One electron on the bare nuclei of C₃HNO (SMILES C#CN=C=O)

The 6 nuclei of C₃HNO are fixed by this idealized Z-matrix, in bohr and degrees:
C1
C2 C1 2.25
N3 C2 2.55 C1 180
C4 N3 2.2 C2 110
O5 C4 2.2 N3 180
H6 C1 2 C2 180
One nonrelativistic electron in ℝ³ has H = −½Δ − Σ Zᵢ/rᵢ in atomic units. We enclose the deepest levels of this ion, C₃HNO³³⁺.

Bounds are rounded outwards (lower ones down, upper ones up). Percentages come from the printed numbers.

Near a nucleus Z, the other 5 attract by Φ + U₁ + U₂ + …, where the multipole Uₗ has the angular mean square (Mₗrˡ)²/(2l+1), so M₁ is the field. Its 1s level should be near e = −Z²/2 − Φ. Distances are shown rounded, but all sums use them unrounded.
C1: Φ = 6/2.25 + 7/4.8 + 6/5.92 + 8/7.54 + 1/2 ≈ 6.699, so e ≈ −24.699. The fields, 1.2 from C2, 0.30 from N3, 0.25 from H6, 0.17 from C4 and 1 more, combine to M₁ = 1.52; M₂ = 0.750 and M₃ = 0.189.
C2: Φ = 6/2.25 + 7/2.55 + 6/3.90 + 8/5.79 + 1/4.25 ≈ 8.568, so e ≈ −26.568. The fields, 1.2 from C1, 1.1 from N3, 0.40 from C4, 0.24 from O5 and 1 more, combine to M₁ = 0.509; M₂ = 1.04 and M₃ = 0.074.
N3: Φ = 6/4.8 + 6/2.55 + 6/2.2 + 8/4.4 + 1/6.8 ≈ 8.295, so e ≈ −32.795. The fields, 1.2 from C4, 0.92 from C2, 0.41 from O5, 0.26 from C1 and 1 more, combine to M₁ = 1.68; M₂ = 0.655 and M₃ = 0.369.
C4: Φ = 6/5.92 + 6/3.90 + 7/2.2 + 8/2.2 + 1/7.83 ≈ 9.499, so e ≈ −27.499. The fields, 1.7 from O5, 1.4 from N3, 0.40 from C2, 0.17 from C1 and 1 more, combine to M₁ = 0.447; M₂ = 1.46 and M₃ = 0.053.
O5: Φ = 6/7.54 + 6/5.79 + 7/4.4 + 6/2.2 + 1/9.28 ≈ 6.258, so e ≈ −38.258. The fields, 1.2 from C4, 0.36 from N3, 0.18 from C2, 0.11 from C1 and 1 more, combine to M₁ = 1.86; M₂ = 0.676 and M₃ = 0.278.

Cutting space into disjoint balls and their exterior, with Neumann conditions, lowers every level. For a nucleus alone in a ball of radius d, the slopes of hydrogen's regular s and p solutions at Zd give floors, in units of Z²: O (d = 1) has its first two levels above −0.501×64 and −0.159×64; N (d = 0.8) has its first two levels above −0.503×49 and −0.181×49; C (d = 0.8) has its first two levels above −0.509×36 and −0.193×36; H (d = 0.6) has no level under −2.557. In C4's ball the others attract by at most Σ Z/(distance − 0.8) ≈ 6/5.12 + 6/3.10 + 7/1.4 + 8/1.4 + 1/7.03, which rounds up to 14.0. The exterior's potential is harmonic, so it is lowest on some ball's surface. For each ball, here are that attraction, the floors under its first two levels, and the floor under the potential on its surface.
ball | others | first | second | surface
C1 | 9.1 | −27.5 | −16.1 | −16.6
C2 | 12.0 | −30.4 | −19.0 | −19.5
N3 | 11.7 | −36.4 | −20.6 | −20.5
C4 | 14.0 | −32.4 | −21.0 | −21.5
O5 | 9.4 | −41.5 | −19.6 | −17.4
H6 | 8.9 | −11.5 | – | −10.6
So at most 5 levels lie under ρ = −21.5, set by C4's surface, and the ground energy is at least −41.5, against −578 for the united atom.

With that count, Temple's lower bound lies about σ²/(−21.5 − e) under the energy of a trial function with variance σ². A plain 1s has σ² ≈ M₁²/Z² + 9M₂²/2Z⁴ + 45M₃²/Z⁶. The factor 1 + Σ Uₗ(1/(lZ²) + r/((l+1)Z)), over l ≤ L, cancels those multipoles and gains about 9M₁²/4Z⁴ + 15M₂²/2Z⁶ + 525M₃²/8Z⁸.
C1: σ² ≈ 1.52²/36 + 0.750²/288 + 0.189²/1037 ≈ 0.066, and with every remainder bounded it is at most 0.067, costing 0.067/3.20 = 0.021. Polarizing gains 0.0040 + 9.0×10⁻⁵ + 1.4×10⁻⁶, and leaves σ² ≤ 0.0030, 0.00030, 0.00023 for L = 1, 2, 3.
C2: σ² ≈ 0.509²/36 + 1.04²/288 + 0.074²/1037 ≈ 0.011, and with every remainder bounded it is at most 0.012, costing 0.012/5.07 = 0.0024. Polarizing gains 0.00045 + 0.00017 + 2.1×10⁻⁷, and leaves σ² ≤ 0.0040, 5.0×10⁻⁵, 4.6×10⁻⁵ for L = 1, 2, 3.
N3: σ² ≈ 1.68²/49 + 0.655²/534 + 0.369²/2614 ≈ 0.058, and with every remainder bounded it is at most 0.059, costing 0.059/11.3 = 0.0052. Polarizing gains 0.0026 + 2.7×10⁻⁵ + 1.6×10⁻⁶, and leaves σ² ≤ 0.00100, 0.00014, 6.5×10⁻⁵ for L = 1, 2, 3.
C4: σ² ≈ 0.447²/36 + 1.46²/288 + 0.053²/1037 ≈ 0.013, and with every remainder bounded it is at most 0.014, costing 0.014/6.00 = 0.0023. Polarizing gains 0.00035 + 0.00034 + 1.1×10⁻⁷, and leaves σ² ≤ 0.0079, 0.00016, 0.00015 for L = 1, 2, 3.
O5: σ² ≈ 1.86²/64 + 0.676²/910 + 0.278²/5825 ≈ 0.055, and with every remainder bounded it is at most 0.055, costing 0.055/16.8 = 0.0033. Polarizing gains 0.0019 + 1.3×10⁻⁵ + 3.0×10⁻⁷, and leaves σ² ≤ 0.00071, 5.2×10⁻⁵, 3.2×10⁻⁵ for L = 1, 2, 3.

Lehmann's method treats the 5 functions together: if (H−λ)(H−ρ) is negative on the span of m of them, m levels lie between λ and ρ. Terms between sites are bounded by Cauchy–Schwarz. This and Ritz's upper bounds take 0.5 s of interval arithmetic. The table has each level's enclosure without polarization, its widths before rounding as L grows, and the best enclosure.
level | near | L=0 | widths at L=1, 2, 3 | best | width/Φ
1 | O5 | [−38.2612, −38.2578] | 4×10⁻⁵, 3×10⁻⁶, 2×10⁻⁶ | [−38.259754, −38.259752] | 3×10⁻⁵%
2 | N3 | [−32.8007, −32.7954] | 9×10⁻⁵, 1×10⁻⁵, 5×10⁻⁶ | [−32.798136, −32.798130] | 7×10⁻⁵%
3 | C4 | [−27.5009, −27.4985] | 0.001, 3×10⁻⁵, 3×10⁻⁵ | [−27.49929, −27.49924] | 0.0005%
4 | C2 | [−26.5707, −26.5684] | 0.0008, 1×10⁻⁵, 1×10⁻⁵ | [−26.56910, −26.56908] | 0.0002%
5 | C1 | [−24.720, −24.698] | 0.0009, 0.0001, 7×10⁻⁵ | [−24.70299, −24.70290] | 0.001%

The C levels spread over at least 2.79, from C4 up to C1. To more digits C1's e is in [−24.6987410, −24.6987409], so level 5 lies between 0.00415 and 0.00425 below it. The balls' −41.5 was 8.5% too low.